A ±J spin glass on the Cairo pentagonal lattice, repeating every 24 sites

The infinite Cairo pentagonal lattice has sites (0,0), (4,4) of type A and (1,−3), (−3,−1), (3,1), (−1,3) of type B, repeated with periods (8,0) and (0,8), with metric R² = x² + y². Spins σ = ±1 have H = −Σ J σσ′, with bonds on the pairs at R² = 8 and those at 10. The couplings have periods (16,0) and (0,16). A cell's sites are a (1,−3), b (9,−3), c (−3,−1), d (5,−1), e (0,0), f (8,0), g (3,1), h (11,1), i (−1,3), j (7,3), k (4,4), l (12,4), m (1,5), n (9,5), o (−3,7), p (5,7), q (0,8), r (8,8), s (3,9), t (11,9), u (−1,11), v (7,11), w (4,12), x (12,12). Two letters name a bond, which may cross into the next cell. Unless listed, J = 1.

Sample 1: J = −1 on au, aw, bf, ce, df, ei, gk, jk, jn, kp, nr, qs.
Sample 2: J = −1 on au, bx, eg, fh, fj, gk, il, kp, mq, rt, rv, sw, tx.
Sample 3: J = −1 on ae, ch, eg, fh, gk, hl, il, jn, kp, ot, pr, ps, rv, sw, vw.
Sample 4: J = −1 on ae, bf, bv, ch, fh, fj, km, kp, ln, lo, oq, ps, rt, rv, ux.

Bound each sample's ground-state energy per cell, E₀, over all configurations of the infinite lattice.

Per cell, E = −S + 2W, where S is the sum of the strengths |J|, and W is that sum over the broken (positive) terms. A loop with a negative product of J is frustrated: it must break a bond. If such loops are weighted so that those through each term add to at most its strength, their total weight is at most W. Those tried here repeat no letter, and loops must close in the infinite lattice.

Sample 1 has S = 40. Its shortest candidates have 5 terms (aegdw, auqsw, bfhcx, dfjkg, fhlnj, lnrto), and the best weights give W ≥ 4.
The certificate puts weight 1 on auqsw, bfhcx, dfjkg, lnrto. So E₀ ≥ −40 + 2·4 = −32.
Setting σ = +1 only on a, b, d, e, g, j, p, r, s, v, w breaks aw, bx, fj, rt, so W = 4 and E₀ = −32. A ground state can break terms with spare strength only at zero density, and here these are ae, bv, ce, dw, eg, ei, hl, il, im, jn, km, kp, mq, oq, pr, ps, rv, tx, ux, vw.

Sample 2 has S = 40. Its shortest candidates have 5 terms (aecxu, aegdw, ceilh, jkprn, lnrto, oquxt), and the best weights give W ≥ 4.
The certificate puts weight 1 on aegdw, ceilh, jkprn, oquxt. So E₀ ≥ −40 + 2·4 = −32.
Setting σ = −1 only on a, b, d, e, f, i, k, m, t, v, w breaks ce, dg, jk, ot, so W = 4 and E₀ = −32. Strength is spare on au, bf, bv, bx, cx, df, fh, fj, gk, im, km, ln, lo, mq, ps, qs, rt, rv, sw, vw.

Sample 3 has S = 40. Its shortest candidates have 5 terms (aecxu, auqsw, bfdwv, bvrtx, ceilh, dfjkg, fhlnj, iloqm, jkprn, lnrto, oquxt, prvws), and the best weights give W ≥ 6.
The certificate puts weight 1/2 on auqsw, aecxu, bvrtx, bfdwv, ceilh, dfjkg, fhlnj, iloqm, jkprn, lnrto, oquxt, prvws. So E₀ ≥ −40 + 2·6 = −28.
Setting σ = +1 only on e, h, i, j, k, m, o, q, s, v breaks bv, ce, fj, lo, pr, qu, so W = 6 and E₀ = −28. Strength is spare on ae, aw, bf, bx, ch, cx, dg, dw, eg, ei, fh, gk, im, km, kp, mq, ps, qs.

Sample 4 has S = 40. Its shortest candidates have 5 terms (aegdw, bfhcx, bvrtx, ceilh, dfjkg, egkmi, fhlnj, jkprn, kmqsp, lnrto), and the best weights give W ≥ 5.
The certificate puts weight 1/2 on aegdw, bvrtx, bfhcx, ceilh, dfjkg, egkmi, fhlnj, jkprn, kmqsp, lnrto. So E₀ ≥ −40 + 2·5 = −30.
Setting σ = −1 only on a, d, f, h, i, l, m, q, s, u, v, w breaks dg, ei, fh, kp, rt, so W = 5 and E₀ = −30. Strength is spare on ae, au, aw, bf, bv, ce, cx, df, dw, il, im, lo, mq, oq, ot, pr, ps, qs, qu, rv, sw, tx, ux, vw.

All this took 2 s.